Critical couplings of the well 1/(1 + r⁴), from Birman–Schwinger traces

In the continuum in three dimensions, H = −∇² − g v(r) (ħ = 1, mass ½), with v(r) = 1/(1 + r⁴). Bound states with ℓ = 0 appear at couplings g₁ < g₂ < …. Bound the first two from the sums Tₙ = Σⱼ gⱼ⁻ⁿ, then repeat for ℓ = 1 and for ℓ = 2.

Bounds are rounded outwards (lower ones down, upper ones up). Percentages come from the printed numbers.

At zero energy the radial function is f, with f″ + 2f′/r = −g v f and f(0) = 1. It decays when the Jost function D(g) = f(∞) vanishes. Expanding f = Σ(−g)ⁿfₙ gives f₀ = 1 and fₙ₊₁(r) = ∫₀^r s v(s) [1 − s/r] fₙ(s) ds, and these nested integrals were enclosed with piecewise Taylor polynomials in 2.2 s. With D = Σ(−g)ⁿdₙ:

d₁ = ∫ r v dr = π/4 ≈ 0.7853982
d₂ ≈ 0.1495577, d₃ ≈ 0.01287633, d₄ ≈ 0.0006335784, d₅ ≈ 0.00002019954

Decimals are shown rounded, and later steps use unrounded values. D is the determinant Π(1 − g/gⱼ) of a positive kernel, so T₁ = d₁, T₂ = d₁T₁ − 2d₂, and so on by Newton's identities:

T₂ ≈ 0.6168503 − 0.2991153 ≈ 0.3177350
T₃ ≈ 0.24954845 − 0.11746231 + 0.03862899 ≈ 0.1707151
T₄ ≈ 0.13407935 − 0.04751970 + 0.01011305 − 0.00253431 ≈ 0.09413839
T₅ ≈ 0.05209901

Positivity means Tₙ^(−1/n) < g₁ < Tₙ₋₁/Tₙ. By Bonferroni's inequalities, the first zero of D cut off at order n is a lower bound for odd n and an upper one for even n. A validated node count gives 1.8056995 < g₁ < 1.8056996, and brackets give each printed bound's relative error, from the middle of that interval.

n | Tₙ^(−1/n) | Tₙ₋₁/Tₙ | zero at order n
1 | 1.27 (30%) | none | 1.27 (30%)
2 | 1.774 (1.8%) | 2.48 (37%) | 2.17 (20%)
3 | 1.8026 (0.17%) | 1.862 (3.1%) | 1.788 (0.98%)
4 | 1.80533 (0.020%) | 1.8135 (0.43%) | 1.8068 (0.061%)
5 | 1.805652 (0.0026%) | 1.8070 (0.072%) | 1.805657 (0.0024%)

Four traces also define a 2×2 Ritz problem, (T₁ − gT₂)(T₃ − gT₄) = (T₂ − gT₃)², or g² − 25.66321g + 43.16373 = 0. Its roots G₁ ≈ 1.80952 and G₂ ≈ 23.854 give g₁ ≤ 1.8096, 2.0 times closer than T₃/T₄, and g₂ ≤ 23.9. Taking G₂⁻⁴ ≈ 3.09×10⁻⁶ out of T₄ raises that trace's bound from 1.805337 to g₁ ≥ 1.805351, which removes 3.9% of its error. Taking G₁⁻² ≈ 0.30540 out of T₂ gives g₂ ≥ 9.0, which is 17% below the node count's g₂ ≈ 10.827.

For ℓ = 1, the kernel is [1 − (s/r)³]/3:
d₁ = ∫ r v dr/3 = π/12 ≈ 0.2617994
d₂ ≈ 0.02595467, d₃ ≈ 0.001385485, d₄ ≈ 0.00004659605
T₂ ≈ 0.06853892 − 0.05190935 ≈ 0.01662957
T₃ ≈ 0.004353612 − 0.006794918 + 0.004156454 ≈ 0.001715148
T₄ ≈ 0.0004490246 − 0.0004316151 + 0.0003627190 − 0.0001863842 ≈ 0.0001937443
Then g² − 79.24227g + 615.6704 = 0, so 8.476 ≤ g₁ ≤ 8.74 and, from T₂, 16.8 ≤ g₂ ≤ 70.6.

For ℓ = 2, the kernel is [1 − (s/r)⁵]/5:
d₁ = ∫ r v dr/5 = π/20 ≈ 0.1570796
d₂ ≈ 0.01042675, d₃ ≈ 0.0003995616, d₄ ≈ 0.00001012662
T₂ ≈ 0.024674011 − 0.020853502 ≈ 0.003820509
T₃ ≈ 0.0006001242 − 0.0016378302 + 0.0011986848 ≈ 0.0001609788
T₄ ≈ 0.0000252864967 − 0.0000398354990 + 0.0000627629905 − 0.0000405064619 ≈ 7.707526×10⁻⁶
Then g² − 168.6273g + 3026.252 = 0, so 18.98 ≤ g₁ ≤ 20.5 and, from T₃, 28.4 ≤ g₂ ≤ 149.

In these two cases node counts give g₁ ≈ 8.5181 and 19.284, and g₂ ≈ 23.193 and 39.600, so g₂/g₁ goes from 6.00 to 2.72 and 2.05. Bargmann's 1/T₁ now falls short of g₁ by 55% and 67%, and T₂^(−1/2) by 9.0% and 16%. These intervals don't order the second ℓ = 0 level and the first ℓ = 2 level, which the node count puts at g ≈ 10.827 and 19.284.